Testing the harmonic approximation for a quadratic-plus-quartic potential in three dimensions

(a) A particle in three dimensions has H = −∇² + V with V = r⁴ + 9r² (ħ²/2m = 1). E₀ is its lowest energy with angular momentum ℓ = 2. Let C be the estimate of E₀ from the harmonic approximation at the minimum of V. Prove or refute the claim E₀ ≥ C.
(b) As in (a), with ℓ = 3.

Bounds are rounded outwards (lower ones down, upper ones up). Gaps and percentages come from the rounded numbers as printed.

(a) Writing ψ = r²Yf(r), with Y a spherical harmonic, makes f a radial function in 7 dimensions, with ∇²f = f″ + 6f′/r and weight r⁶.

V is least at r = 0, where V ≈ 9r², a 7-dimensional oscillator. So C = 7·3 = 21.

For real W(r), integrating ‖f′ + Wf‖² by parts gives H = A†A + U, with A = d/dr + W and U = V + div W − W², where div W = W′ + 6W/r (it is enough to treat f that vanish near r = 0). As A†A ≥ 0, E₀ ≥ inf U, and a number lies under U if the difference can be written with no negative term. With W = ar, U = r⁴ + (9 − a²)r² + 7a, and inf U is largest near a = 3.33. For W = 10r/3,
  div W = 70/3 and W² = 100r²/9
  U = r⁴ − 19r²/9 + 70/3
  U − 111/5 = r⁴ − 19r²/9 + 17/15 = (r² − 19/18)² + 31/1620 ≥ 0
so E₀ ≥ 111/5 = 22.2. That exceeds C, so the claim is true here.

Upper bound. The mean energy of any trial state is at least E₀. The state f = e^(−ar²/2) has ⟨rⁿ⁺²⟩/⟨rⁿ⟩ = (n + 7)/(2a), and kinetic energy 7a/2. So ⟨H⟩ = 7a/2 + 63/(4a²) + 63/(2a), which has a minimum near a = 3.41, and a = 17/5 gives E₀ ≤ 119/10 + 1575/1156 + 315/34 = 130207/5780 < 22.528.

So 22.200 ≤ E₀ ≤ 22.528, a gap of 1.5% of the height above the bottom of the well. Numerically (uncertified) E₀ ≈ 22.5192. On the same scale the lower bound misses it by 1.4%, and the upper by 0.039%. C = 21 lies below the numerical E₀ by 6.7% of that scale.

(b) Writing ψ = r³Yf(r), with Y a spherical harmonic, makes f a radial function in 9 dimensions, with ∇²f = f″ + 8f′/r and weight r⁸.

V is least at r = 0, where V ≈ 9r², a 9-dimensional oscillator. So C = 9·3 = 27.

For real W(r), integrating ‖f′ + Wf‖² by parts gives H = A†A + U, with A = d/dr + W and U = V + div W − W², where div W = W′ + 8W/r (it is enough to treat f that vanish near r = 0). With W = ar, U = r⁴ + (9 − a²)r² + 9a, and inf U is largest near a = 3.41. For W = 7r/2,
  div W = 63/2 and W² = 49r²/4
  U = r⁴ − 13r²/4 + 63/2
  U − 1847/64 = r⁴ − 13r²/4 + 169/64 = (r² − 13/8)² ≥ 0
so E₀ ≥ 1847/64 > 28.859. That exceeds C, so the claim is true here.

Upper bound. The state f = e^(−ar²/2) has ⟨rⁿ⁺²⟩/⟨rⁿ⟩ = (n + 9)/(2a), and kinetic energy 9a/2. So ⟨H⟩ = 9a/2 + 99/(4a²) + 81/(2a), which has a minimum near a = 3.49, and a = 7/2 gives E₀ ≤ 63/4 + 99/49 + 81/7 = 5751/196 < 29.342.

So 28.859 ≤ E₀ ≤ 29.342, a gap of 1.6% of the height above the bottom of the well. Numerically (uncertified) E₀ ≈ 29.3306. On the same scale the lower bound misses it by 1.6%, and the upper by 0.039%. C = 27 lies below the numerical E₀ by 7.9% of that scale.